Casimir bounds for Fe₁₁ as a ring of 11 with second-neighbour bonds

All 11 sites are Fe³⁺ (s = 5/2). H = Σ J Sᵢ·Sⱼ over 22 bonds (model values, cm⁻¹):
J = 20 on the path 1–2–…–11, 1–3, 1–10, 1–11, 2–4, 2–11, 3–5, 4–6, 5–7, 6–8, 7–9, 8–10, 9–11
Bound E₀, the lowest of its 3.6×10⁸ energies, by splitting H into solvable pieces.

Bounds are rounded outwards (lower ones down, upper ones up). Gaps, the slack and its shares come from the printed numbers.

If H is a sum of pieces, E₀ is at least the sum of their lowest eigenvalues. S(A) sums the spins on the sites A, so S(A)² = Σ s(s+1) + 2Σ Sᵢ·Sⱼ. Two such spins of sizes a and b, coupled to c (written a ⊗ b → c), have S(A)·S(B) = [c(c+1) − a(a+1) − b(b+1)]/2. Images are under the 22 symmetries generated by (1 2)(3 11)(4 10)(5 9)(6 8) and (2 11)(3 10)(4 9)(5 8)(6 7).

Minimizing each bond, E₀ ≥ −22×20×(5/2)×(5/2 + 1) = −3850. That would need S₁·S(2,3,10,11) = −4×8.75 = −35, below its minimum −27.5.

A star is a site with some of its neighbours. A linear program shares the couplings among stars:
  10 S₁·S(2,3,10,11) ≥ −10×(5/2)×(10 + 1) = −275 [11 images]
Pairs in several pieces get their full J: 2×10 = 20 on 1–2, 1–3 (and pairs equivalent by symmetry). So E₀ ≥ −11×275 = −3025. No weights do better: ⟨Sᵢ·Sⱼ⟩ = −7.5 on 1–2, 1–11, 2–3, 3–4, 4–5, 5–6, 6–7, 7–8, 8–9, 9–10, 10–11; −6.25 on 1–3, 1–10, 2–4, 2–11, 3–5, 4–6, 5–7, 6–8, 7–9, 8–10, 9–11 obeys all such inequalities at this energy. But it makes S(1,2,3)² = 26.25 + 2×(−2×7.5 − 6.25) = −16.25, below its minimum 0.75.

Adding triangles:
  5 S₁·S(3,10) ≥ −5×(5/2)×(5 + 1) = −75 [11 images]
  5 S(1,2,3)² ≥ 5×(1/2)×(3/2) = 3.75 [11 images]
Pairs in several pieces get their full J: 2×10 = 20 on 1–2; 10 + 2×5 = 20 on 1–3 (and pairs equivalent by symmetry). Subtract the squares' s(s+1) terms, 165×8.75 = 1443.75. So E₀ ≥ −11×75 + 11×3.75 − 1443.75 = −2227.5. Bicliques such as S(1,2)·S(3,11) gain nothing.

S(A)², S(B)² and S(A)·S(B) commute, so mixed pieces are solvable too, bonded or not:
  −(13/20) S₁·S(2,4,5,9,11) + (7/40) S(2,4,5,9,11)² is least at 5/2 ⊗ 9/2 → 7: −(13/20)×(45/4) + (7/40)×(99/4) = −477/160 [22 images]
  (31/5) S₁·S(2,3,10,11) + (47/40) S(2,3,10,11)² is least at 5/2 ⊗ 6 → 7/2: (31/5)×(−35/2) + (47/40)×42 = −1183/20 [11 images]
  −(7/10) S(1,2)·S(4,5,6) + (3/20) S(1,2)² + (21/40) S(4,5,6)² is least at 5 ⊗ 5/2 → 15/2: −(7/10)×(25/2) + (3/20)×30 + (21/40)×(35/4) = 11/32 [22 images]
  (6/5) S₁·S(3,10) − (7/40) S(3,10)² is least at 5/2 ⊗ 5 → 5/2: (6/5)×(−15) − (7/40)×30 = −93/4 [11 images]
  (1/20) S₁·S₃ ≥ −(1/20)×(5/2)×(5/2 + 1) = −7/16; likewise S₁·S₁₀, S₂·S₄, S₂·S₁₁, S₃·S₅, S₄·S₆, S₅·S₇, S₆·S₈, S₇·S₉, S₈·S₁₀ and S₉·S₁₁
Pairs in several pieces get their full J: 2×31/5 + 2×47/20 + 4×21/20 + 2×7/20 + 2×3/10 − 4×13/20 = 20 on 1–2; 2×31/5 + 47/20 + 2×6/5 + 2×21/20 + 6×7/20 + 1/20 − 2×7/10 = 20 on 1–3; 2×47/20 + 2×7/20 − 4×13/20 − 4×7/10 = 0 on 1–4; 47/20 + 6×7/20 − 7/20 − 2×13/20 − 4×7/10 = 0 on 1–5; 4×7/20 − 2×7/10 = 0 on 1–6 (and pairs equivalent by symmetry). Subtract the squares' s(s+1) terms, (2167/20)×(35/4) = 15169/16. So E₀ ≥ −22×477/160 − 11×1183/20 + 22×11/32 − 11×93/4 − 11×7/16 − 15169/16 = −19173/10.

Any state's mean energy bounds E₀ from above. A collinear state with 2, 3, 6, 7, 10 down frustrates 1–11, 2–3, 4–5, 6–7, 8–9, 9–11 and gives −16×125 + 6×125 = −1250. In a coupled state Sᵢ acts as gᵢS(A) (projection theorem), with g = 1 at first. Joining A to B adds the energy K times the product S(A)·S(B), where K = Σ J gᵢgⱼ over the bonds between them:
  Align S(2,9) to 5: g = 1/2.
  Align S(3,10) to 5: g = 1/2.
  Align S(4,8) to 5: g = 1/2.
  S(2,9) with S₁₁, 5 ⊗ 5/2 → 5/2: product (8.75 − 30 − 8.75)/2 = −15, K = 2×20×(1/2) = 20, energy −300; g scales by (30 − 15)/8.75 = 12/7 and −5/7.
  S₁ with S(3,10), 5/2 ⊗ 5 → 5/2: product (8.75 − 8.75 − 30)/2 = −15, K = 2×20×(1/2) = 20, energy −300; g scales by (8.75 − 15)/8.75 = −5/7 and 12/7.
  S(4,8) with S₆, 5 ⊗ 5/2 → 5/2: product (8.75 − 30 − 8.75)/2 = −15, K = 2×20×(1/2) = 20, energy −300; g scales by (30 − 15)/8.75 = 12/7 and −5/7.
  S(2,9,11) with S(4,6,8), 5/2 ⊗ 5/2 → 2: product (6 − 8.75 − 8.75)/2 = −5.75, K = 2×20×(6/7)×(6/7) = 1440/49, energy −8280/49; g scales by 1/2 and 1/2.
  S(2,4,6,8,9,11) with S₅, 2 ⊗ 5/2 → 9/2: product (24.75 − 6 − 8.75)/2 = 5, K = 20×(3/7) + 20×(−5/14) = 10/7, energy 50/7; g scales by (6 + 5)/24.75 = 4/9 and 5/9.
  S(1,3,10) with S₇, 5/2 ⊗ 5/2 → 5: product (30 − 8.75 − 8.75)/2 = 6.25, K = 0, energy 0; g scales by 1/2 and 1/2.
  S(1,3,7,10) with S(2,4,5,6,8,9,11), 5 ⊗ 9/2 → 1/2: product (0.75 − 30 − 24.75)/2 = −27, K = 2570/147, energy −23130/49.
So E₀ ≤ −3×300 − 8280/49 + 50/7 − 23130/49 = −75160/49, with S = 1/2.

method | certified E₀ | relative gap to −1751.7
22 bonds | ≥ −3850.0 | 120%
+ 121 stars | ≥ −3025.0 | 73%
+ 11 triangles | ≥ −2227.5 | 27%
+ 11 bicliques | ≥ −2227.5 | 27%
77 pieces as above | ≥ −1917.3 | 9.5%
best mixed pieces found on pairs, ≤ 6 connected sites, stars or bicliques (<0.1 s) | ≥ −1914.8 | 9.3%
SDP, ⟨O†O⟩ ≥ 0 for O linear in the spins (5 moments, <0.1 s) | ≥ −2121.0 | 21%
SDP, O quadratic (95 moments, 0.2 s) | ≥ −1785.8 | 1.9%
collinear | ≤ −1250.0 | 29%
coupled | ≤ −1533.8 | 12%
matrix-product state (80 multiplets kept, S = 1/2, 6 s) | ≤ −1751.7 | 0

Uncertified ⟨Sᵢ·Sⱼ⟩, averaged over images, in the matrix-product state (coupled state in brackets): −1.15 (−0.80) on 1–2, −6.81 (−6.18) on 1–3. The last split's slack, −1751.7 + 1917.3 = 165.6, divides among its pieces by how far their means in that state (from unrounded correlations) exceed their minima:
piece | mean | minimum | share with images
−0.7 S(1,2)·S(4,5,6) + 0.15 S(1,2)² + 0.525 S(4,5,6)² | 3.53 | 11/32 | 42%
6.2 S₁·S(2,3,10,11) + 1.175 S(2,3,10,11)² | −55.5 | −59.15 | 24%
−0.65 S₁·S(2,4,5,9,11) + 0.175 S(2,4,5,9,11)² | −1.58 | −477/160 | 19%
1.2 S₁·S(3,10) − 0.175 S(3,10)² | −21.1 | −23.25 | 14%
0.05 S₁·S₃ | −0.34 | −0.4375 | 1%